Li₄H¹²⁺ as a regular pentagon, lowest π state: a lower bound from the local energy, built term by term

An electron moves around these fixed nuclei, with positions (x, y, z) in bohr:
  1: charge 1 at (1.9, 0, 0)
  2: charge 3 at (0.84, 1.46, 0)
  3: charge 3 at (−0.87, 0.9, 0)
  4: charge 3 at (−0.87, −0.9, 0)
  5: charge 3 at (0.84, −1.46, 0)
E is the lowest level that is odd in z. In atomic units, without the constant repulsion between the nuclei, H = −∇²/2 + V, where V is the sum over the nuclei of −(charge)/(distance from the nucleus). The lowest such state is χ = z times a positive function, as it has no nodes beyond those that its symmetry forces. Since ∇²χ = 0, ∇²(χf) = χΔf, where Δf = ∇²f + 2∇χ·∇f/χ.
A variational calculation with many Gaussians gives E ≈ −5.889 (computed). The task is to prove a lower bound without a basis set.

Terms that are alike share a coefficient, and are written as sums:
  Σ is over all the nuclei
  Σ_A is over nucleus 1
  Σ_B is over nuclei 2 and 5
  Σ_C is over nuclei 3 and 4
  Σ_K is over the pairs (1, 2) and (1, 5), 1.8 apart
  Σ_L is over the pairs (2, 3) and (5, 4), 1.8 apart
  Σ_M is over the pair (3, 4), 1.8 apart
Inside a sum, a is the electron's distance from the first nucleus and b from the second. So |∇a| = 1 and Δa = 4/a, and c = ∇a·∇b is the cosine of the angle between the directions to the two nuclei. Also r² = x² + y² + z².

The local energy of φ = χ exp(−S) is
  W = Hφ/φ = V + ΔS/2 − |∇S|²/2.
For any state ψ of this symmetry, integration by parts gives ⟨ψ|H − W|ψ⟩ = ∫|∇ψ − ψ∇φ/φ|²/2 ≥ 0, so E ≥ inf W (Barta's inequality). Here S must be finite inside the region. It may have cusps, but no kink across a surface, which would add a delta function to W. W is concave in the coefficients of S, so optimizing them is a convex problem with one constraint for each configuration, and only a few constraints are active. Adding a multiple of f to S changes W at the rate Δf/2 − ∇S·∇f. It can raise the best bound by at most its coefficient times the sum of these rates, weighted by the active constraints' Lagrange multipliers. Limits are for ε → 0⁺. Where W diverges, the constraint is that its leading coefficient is not negative, and the rates are those of that coefficient. The rates use the printed coefficients. Multipliers and optimized values are only computed. The multipliers add up to 1, apart from those where W diverges, and negligible ones are left out. “Proved” means that W ≥ the bound was verified for all configurations by interval arithmetic on boxes, with 1/r as a coordinate far away, and with each pole bounded through its coefficient. Proved bounds are rounded down, and the gaps and their percentages come from the bounds and E as printed.

Start with S = α Σ_A(a) + β Σ_B(a) + γ Σ_C(a), a product of orbitals on all the nuclei. W's poles at the nuclei must not be negative, so α ≥ 1/2, β ≥ 3/2 and γ ≥ 3/2. But far away all the ∇a are parallel, so |∇S|² tends to at least 169/4, and the best bound is only −169/8. S needs each cusp only near its own nucleus.

Each new term comes from a scan of simple ones, with additive constants sized from the variational calculation. Every candidate in turn is added, with all the coefficients roughly optimized, and one is picked by how close its bound comes to the computed E, with a penalty for a long formula. The other candidates shown are sampled afterwards, favouring those that gain, but leaving out any that beat it or nearly tie. Pairs of the candidates shown are tried too, though some may be skipped. A pair is kept only if it looks clearly better than those tried that include the term picked and have no tiny coefficient. The search also tries dropping a term that it added earlier, or changing any additive constant in it. These tries are reported only when they are adopted.

Round 1. About 290 candidates are tried for a term δf, including these:
  f = Σ_A(a²/(1 + a)), Δf = Σ_A(10/(1 + a) − 8a/(1 + a)² + 2a²/(1 + a)³).
  f = Σ_A(a²/(3 + a)), Δf = Σ_A(10/(3 + a) − 8a/(3 + a)² + 2a²/(3 + a)³).
  f = Σ_B(ln(1 + a)), Δf = Σ_B(4/(a(1 + a)) − 1/(1 + a)²).
  f = ln(0.2 Σ_A(exp(−0.8a)) + Σ_B(exp(−0.8a)) + Σ_C(exp(−0.8a))).
With all the coefficients optimized again:
  f | best δ | bound
  Σ_A(a²/(1 + a)) | −1.4 | −15.62
  Σ_A(a²/(3 + a)) | −1.7 | −15.46
  Σ_B(ln(1 + a)) | 9.0 | −8.46
  ln(0.2 Σ_A(exp(−0.8a)) + Σ_B(exp(−0.8a)) + Σ_C(exp(−0.8a))) | −2.8 | −6.02
Keep ln(0.2 Σ_A(exp(−0.8a)) + Σ_B(exp(−0.8a)) + Σ_C(exp(−0.8a))), so that S = α Σ_A(a) + β Σ_B(a) + γ Σ_C(a) + δ ln(0.2 Σ_A(exp(−0.8a)) + Σ_B(exp(−0.8a)) + Σ_C(exp(−0.8a))).
With δ = −2.9, γ = 0.2, β = 0.02 and α = 0.06, E ≥ −6.026 is proved, which leaves a gap of 0.14 to the computed E.
At the optimum, the active constraints are:
  (1) (0.02, 0, 0.95), 1.6 from nuclei 3 and 4: multiplier 0.72
  (2) (−1.2, 1.4, 0), 0.60 from nucleus 3: multiplier 0.27
  (3) (1.2, 1.8, 0), 0.50 from nucleus 2: multiplier 0.01

Round 2. About 280 candidates are tried for a term ηf, including these:
  f = √(3 + r²), Δf = 5/√(3 + r²) − r²/((3 + r²)√(3 + r²)).
  f = ln(Σ_A(exp(−2a)) + Σ_B(exp(−2a)) + 0.5 Σ_C(exp(−2a))).
  f = Σ_L(a/(0.3 + b)), Δf = Σ_L(4/(a(0.3 + b)) − 4a/(b(0.3 + b)²) − 2c/(0.3 + b)² + 2a/(0.3 + b)³).
  f = ln(1.5 Σ_A(exp(−2a)) + Σ_B(exp(−2a)) + Σ_C(exp(−2a))).
  f = Σ_K(a/(1 + b)), Δf = Σ_K(4/(a(1 + b)) − 4a/(b(1 + b)²) − 2c/(1 + b)² + 2a/(1 + b)³).
  f = Σ_M(ab/(3 + a + b)), Δf = Σ_M(4a/(b(3 + a + b)) + 4b/(a(3 + a + b)) + 2c/(3 + a + b) − 2a(3 + c)/(3 + a + b)² − 2b(3 + c)/(3 + a + b)² + 4ab(1 + c)/(3 + a + b)³).
  f = ln(Σ(1/(2 + a))), for which, with m for the sum, ∇m = Σ((−1/(2 + a)²)∇a), Δm = Σ(2/(2 + a)³ − 4/(a(2 + a)²)) and Δf = Δm/m − |∇m|²/m².
With all the coefficients optimized again:
  f | rates at (1), (2), (3) | weighted sum | best η | bound
  √(3 + r²) | 0.45, −0.97, −1.2 | 0.050 | 1.5 | −5.972
  ln(Σ_A(exp(−2a)) + Σ_B(exp(−2a)) + 0.5 Σ_C(exp(−2a))) | 0.79, −0.98, −2.4 | 0.28 | 0.10 | −6.004
  Σ_L(a/(0.3 + b)) | 0.64, −0.45, 0.64 | 0.35 | 0.0073 | −6.020
  ln(1.5 Σ_A(exp(−2a)) + Σ_B(exp(−2a)) + Σ_C(exp(−2a))) | 0.85, −1.2, −2.2 | 0.27 | 0.058 | −6.009
  Σ_K(a/(1 + b)) | 0.22, −0.37, −0.73 | 0.051 | 0.092 | −6.019
  Σ_M(ab/(3 + a + b)) | 0.015, 0.22, −0.77 | 0.063 | 0.33 | −6.010
  ln(Σ(1/(2 + a))) | −0.023, 0.14, 0.046 | 0.022 | 1.7 | −5.999
Keep √(3 + r²), so that S = α Σ_A(a) + β Σ_B(a) + γ Σ_C(a) + δ ln(0.2 Σ_A(exp(−0.8a)) + Σ_B(exp(−0.8a)) + Σ_C(exp(−0.8a))) + η√(3 + r²).
With η = 1.5, δ = −3.9, γ = −0.36, β = −0.39 and α = −0.12, E ≥ −5.974 is proved, which leaves a gap of 0.085.
At the optimum, the active constraints are:
  (1) (−0.51, 1.02, 0.77), 0.86 from nucleus 3: multiplier 0.77
  (2) (0.1, 0, 1.5), 2.0 from nuclei 3 and 4: multiplier 0.19
  (3) (1.1, 0, 0), 0.80 from nucleus 1: multiplier 0.04

Round 3. About 280 candidates are tried for a term ζf, including these:
  f = Σ_K(1/(a + b)), Δf = Σ_K(−4/(a(a + b)²) − 4/(b(a + b)²) + 4(1 + c)/(a + b)³).
  f = ln(Σ_A(exp(−0.8a)) + Σ_B(exp(−0.8a)) + 5 Σ_C(exp(−0.8a))).
  f = Σ_K((a − b)²), Δf = Σ_K(20 − 8a/b − 8b/a − 4c).
  f = Σ_L(ln(3 + ab)), Δf = Σ_L(4a/(b(3 + ab)) + 4b/(a(3 + ab)) + 2c/(3 + ab) − a²/(3 + ab)² − b²/(3 + ab)² − 2abc/(3 + ab)²).
  f = Σ_B(√(3 + a²)), Δf = Σ_B(5/√(3 + a²) − a²/((3 + a²)√(3 + a²))).
  f = ln(Σ_A(exp(−1.2a)) + Σ_B(exp(−1.2a)) + 10 Σ_C(exp(−1.2a))).
With all the coefficients optimized again:
  f | rates at (1), (2), (3) | weighted sum | best ζ | bound
  Σ_K(1/(a + b)) | 0.0587, 0.131, −1.54 | 0.0085 | no gain (meaning under about 1% of what is left to gain)
  ln(Σ_A(exp(−0.8a)) + Σ_B(exp(−0.8a)) + 5 Σ_C(exp(−0.8a))) | −0.21, 0.62, −0.42 | −0.061 | −0.88 | −5.927
  Σ_K((a − b)²) | −0.79, 1.3, −1.9 | −0.44 | −0.011 | −5.970
  Σ_L(ln(3 + ab)) | 0.019, −0.72, 0.69 | −0.095 | −0.38 | −5.940
  Σ_B(√(3 + a²)) | 0.13, −0.48, 1.8 | 0.081 | 0.27 | −5.959
  ln(Σ_A(exp(−1.2a)) + Σ_B(exp(−1.2a)) + 10 Σ_C(exp(−1.2a))) | −0.46, 1.0, −0.35 | −0.18 | −0.30 | −5.926
Keep ln(Σ_A(exp(−1.2a)) + Σ_B(exp(−1.2a)) + 10 Σ_C(exp(−1.2a))), so that S = α Σ_A(a) + β Σ_B(a) + γ Σ_C(a) + δ ln(0.2 Σ_A(exp(−0.8a)) + Σ_B(exp(−0.8a)) + Σ_C(exp(−0.8a))) + η√(3 + r²) + ζ ln(Σ_A(exp(−1.2a)) + Σ_B(exp(−1.2a)) + 10 Σ_C(exp(−1.2a))).
With ζ = −0.3, η = 1.4, δ = −3.17, γ = −0.336, β = −0.31 and α = −0.05, E ≥ −5.928 is proved, which leaves a gap of 0.039.
At the optimum, the active constraints are:
  (1) (−0.46, 1, 0.86), 0.96 from nucleus 3: multiplier 0.5
  (2) (0.7, 0, 1.2), 1.7 from nucleus 1: multiplier 0.33
  (3) (−1.09, 0, 0.36), 0.99 from nuclei 3 and 4: multiplier 0.14
  (4) (0.8, 1.9, 0), 0.44 from nucleus 2: multiplier 0.03

Round 4. About 270 candidates are tried for a term κf, including these:
  f = Σ_K(a/(a + b)), Δf = Σ_K(4/(a(a + b)) − 2(3 + c)/(a + b)² − 4a/(b(a + b)²) + 4a(1 + c)/(a + b)³).
  f = ln(Σ(1/(5 + a))), for which, with m for the sum, ∇m = Σ((−1/(5 + a)²)∇a), Δm = Σ(2/(5 + a)³ − 4/(a(5 + a)²)) and Δf = Δm/m − |∇m|²/m².
  f = Σ_B(a²/(3 + a)), Δf = Σ_B(10/(3 + a) − 8a/(3 + a)² + 2a²/(3 + a)³).
  f = Σ_K(a/(3 + b)), Δf = Σ_K(4/(a(3 + b)) − 4a/(b(3 + b)²) − 2c/(3 + b)² + 2a/(3 + b)³).
  f = Σ_M(ln(a + b)), Δf = Σ_M(4/(a(a + b)) + 4/(b(a + b)) − 2(1 + c)/(a + b)²).
With all the coefficients optimized again:
  f | rates at (1), (2), (3), (4) | weighted sum | best κ | bound
  Σ_K(a/(a + b)) | −0.0302, 0.134, −0.0393, −0.554 | 0.0070 | no gain
  ln(Σ(1/(5 + a))) | 0.0092, 0.029, −0.078, 0.022 | 0.0039 | 3.4 | −5.914
  Σ_B(a²/(3 + a)) | 0.041, 0.20, −0.081, −0.60 | 0.057 | 0.13 | −5.919
  Σ_K(a/(3 + b)) | −0.096, 0.20, −0.17, −0.75 | −0.028 | −0.16 | −5.921
  Σ_M(ln(a + b)) | −0.145, −0.357, 1.40, −0.512 | −0.0097 | no gain
Keep ln(Σ(1/(5 + a))), so that S = α Σ_A(a) + β Σ_B(a) + γ Σ_C(a) + δ ln(0.2 Σ_A(exp(−0.8a)) + Σ_B(exp(−0.8a)) + Σ_C(exp(−0.8a))) + η√(3 + r²) + ζ ln(Σ_A(exp(−1.2a)) + Σ_B(exp(−1.2a)) + 10 Σ_C(exp(−1.2a))) + κ ln(Σ(1/(5 + a))).
With κ = 3.4, ζ = −0.28, η = 1.3, δ = −3.36, γ = −0.2335, β = −0.244 and α = 0.07, E ≥ −5.915 is proved, which leaves a gap of 0.026.

So far, S = 0.07 Σ_A(a) − 0.244 Σ_B(a) − 0.2335 Σ_C(a) − 3.36 ln(0.2 Σ_A(exp(−0.8a)) + Σ_B(exp(−0.8a)) + Σ_C(exp(−0.8a))) + 1.3√(3 + r²) − 0.28 ln(Σ_A(exp(−1.2a)) + Σ_B(exp(−1.2a)) + 10 Σ_C(exp(−1.2a))) + 3.4 ln(Σ(1/(5 + a)))
gives E ≥ −5.915. The gap is 0.44% of the binding energy, −E.

The search went further. Those steps are left out, as each gained little or was not proved, but they did lead to a better bound. The best one proved is E ≥ −5.913, which leaves a gap of 0.024, and comes from
  S = 0.0686 Σ_A(a) − 0.239 Σ_B(a) − 0.226 Σ_C(a) − 3.33 ln(0.2 Σ_A(exp(−0.8a)) + Σ_B(exp(−0.8a)) + Σ_C(exp(−0.8a))) + 1.3√(3 + r²) − 0.28 ln(Σ_A(exp(−1.2a)) + Σ_B(exp(−1.2a)) + 10 Σ_C(exp(−1.2a))) + 3.4 ln(Σ(1/(5 + a))) − 0.002 Σ_K((a − b)³).